Ground-state positivity for the transverse-field Ising model on a star with four arms

Each site has a spin ½ with Pauli matrices X, Y, Z, and a string is a product of these. Without a trial state, bound ⟨O⟩ from below in every ground state, for
  (a) H = 2Z₁Z₂ + 2Z₁Z₃ + 2Z₁Z₄ + 2Z₁Z₅ − 5X₁ − 4X₂ − 4X₃ − 4X₄ − 4X₅
    O = X₅
  (b) H = 3Z₁Z₂ + 3Z₁Z₃ + 3Z₁Z₄ + 3Z₁Z₅ − X₁ − 2X₂ − 2X₃ − 2X₄ − 2X₅
    O = −Z₁Z₄
  (c) H = −2Z₁Z₂ − 2Z₁Z₃ − 2Z₁Z₄ − 2Z₁Z₅ − 5X₁ − 4X₂ − 4X₃ − 4X₄ − 4X₅
    O = Z₁Z₂
  (d) H = −3Z₁Z₂ − 3Z₁Z₃ − 3Z₁Z₄ − 3Z₁Z₅ − 2X₁ − 2X₂ − 2X₃ − 2X₄ − 2X₅
    O = Z₁Z₃

Lower bounds are rounded down. Percentages come from the rounded numbers as printed.

(a) No operator A can lower a ground state's energy E₀, so ⟨A†[H, A]⟩ = ⟨A†(H − E₀)A⟩ ≥ 0. Write Re for the Hermitian part. Squares have nonnegative means in any state. Take
  A₁ = 10Z₅ − 9iY₅
    [H, A₁] = −36Z₁X₅ + 80iY₅ − 72Z₅
    Re(A₁†[H, A₁]) = −1440 − 324Z₁Z₅ + 1448X₅
  A₂ = 4 + 10Z₁Z₅ − 9iZ₁Y₅
    A₂†A₂ = 197 + 80Z₁Z₅ − 180X₅
Let W = Re(A₁†[H, A₁]) + 4A₂†A₂, and compare it with O term by term:
operator | coefficient in W | in 728·O
X₅ | 1448 + 4·(−180) = 728 | 728
Z₁Z₅ | −324 + 4·80 = −4 | 0
1 | −1440 + 4·197 = −652 | 0
So 728·O = W + 652 + 4Z₁Z₅. As ⟨W⟩ ≥ 0 and no string's mean exceeds 1 in size, ⟨O⟩ ≥ (652 − 4)/728 = 81/91 ≥ 0.8901.

Numerically (uncertified) the mean is 0.970, of which the bound proves 92%.

(b) A commutator with H has mean 0 in any eigenstate. Take
  A₁ = 5Y₄ + 3iZ₁X₄ + 4iZ₄
    [H, A₁] = −30iZ₁X₄ − 34Y₄ − 6Y₁X₄ − 20iZ₄
    Re(A₁†[H, A₁]) = −340 − 252Z₁Z₄ + 18X₁ + 236X₄ − 24Y₁Y₄
  A₂ = 6Z₁Z₄ + 7X₁ − 3iY₁Z₄ − 6iZ₁Y₄
    A₂†A₂ = 130 − 36X₁ − 72X₄ + 42Z₁Z₄ − 84Y₁Y₄ + 36X₁X₄
  i[H, Z₁Y₄]/2 = 3X₄ − Y₁Y₄ + 2Z₁Z₄, whose mean is 0
Let W = 2Re(A₁†[H, A₁]) + A₂†A₂ − 132(i[H, Z₁Y₄]/2):
operator | in W | in 726·O
Z₁Z₄ | 2·(−252) + 42 − 132·2 = −726 | −726
X₁ | 2·18 − 36 = 0 | 0
X₄ | 2·236 − 72 − 132·3 = 4 | 0
Y₁Y₄ | 2·(−24) − 84 − 132·(−1) = 0 | 0
X₁X₄ | 36 | 0
1 | 2·(−340) + 130 = −550 | 0
So 726·O = W + 550 − 4X₄ − 36X₁X₄. Thus ⟨O⟩ ≥ (550 − 4 − 36)/726 = 85/121 ≥ 0.7024.

Numerically the mean is 0.804, of which the bound proves 87%.

(c) Take
  A₁ = 5X₂ + iZ₁Y₂
    [H, A₁] = −20iZ₁Y₂ − 4X₂ − 10Y₁Y₂ + 8Z₁Z₂
    Re(A₁†[H, A₁]) = −40 + 104Z₁Z₂ + 10X₁ + 8X₂
Let W = 7Re(A₁†[H, A₁]):
operator | in W | in 728·O
Z₁Z₂ | 7·104 = 728 | 728
X₁ | 7·10 = 70 | 0
X₂ | 7·8 = 56 | 0
1 | 7·(−40) = −280 | 0
So 728·O = W + 280 − 70X₁ − 56X₂. Thus ⟨O⟩ ≥ (280 − 70 − 56)/728 = 11/52 ≥ 0.2115.

Numerically the mean is 0.236, of which the bound proves 90%.

(d) Take
  A₁ = 5X₃ + 3iZ₁Y₃
    [H, A₁] = −30iZ₁Y₃ − 18X₃ − 12Y₁Y₃ + 12Z₁Z₃
    Re(A₁†[H, A₁]) = −180 + 204Z₁Z₃ + 36X₁ + 36X₃
  A₂ = 3Z₁Z₃ − 2X₁ − 2iY₁Z₃ − iZ₁Y₃
    A₂†A₂ = 18 − 12X₁ − 6X₃ − 8Z₁Z₃ + 4Y₁Y₃ + 4X₁X₃
  i[H, Z₁Y₃]/2 = −3X₃ − 2Y₁Y₃ + 2Z₁Z₃, whose mean is 0
Let W = Re(A₁†[H, A₁]) + 3A₂†A₂ + 6(i[H, Z₁Y₃]/2):
operator | in W | in 192·O
Z₁Z₃ | 204 + 3·(−8) + 6·2 = 192 | 192
X₁ | 36 + 3·(−12) = 0 | 0
X₃ | 36 + 3·(−6) + 6·(−3) = 0 | 0
Y₁Y₃ | 3·4 + 6·(−2) = 0 | 0
X₁X₃ | 3·4 = 12 | 0
1 | −180 + 3·18 = −126 | 0
So 192·O = W + 126 − 12X₁X₃. Thus ⟨O⟩ ≥ (126 − 12)/192 = 19/32 ≥ 0.5937.

Numerically the mean is 0.764, of which the bound proves 78%.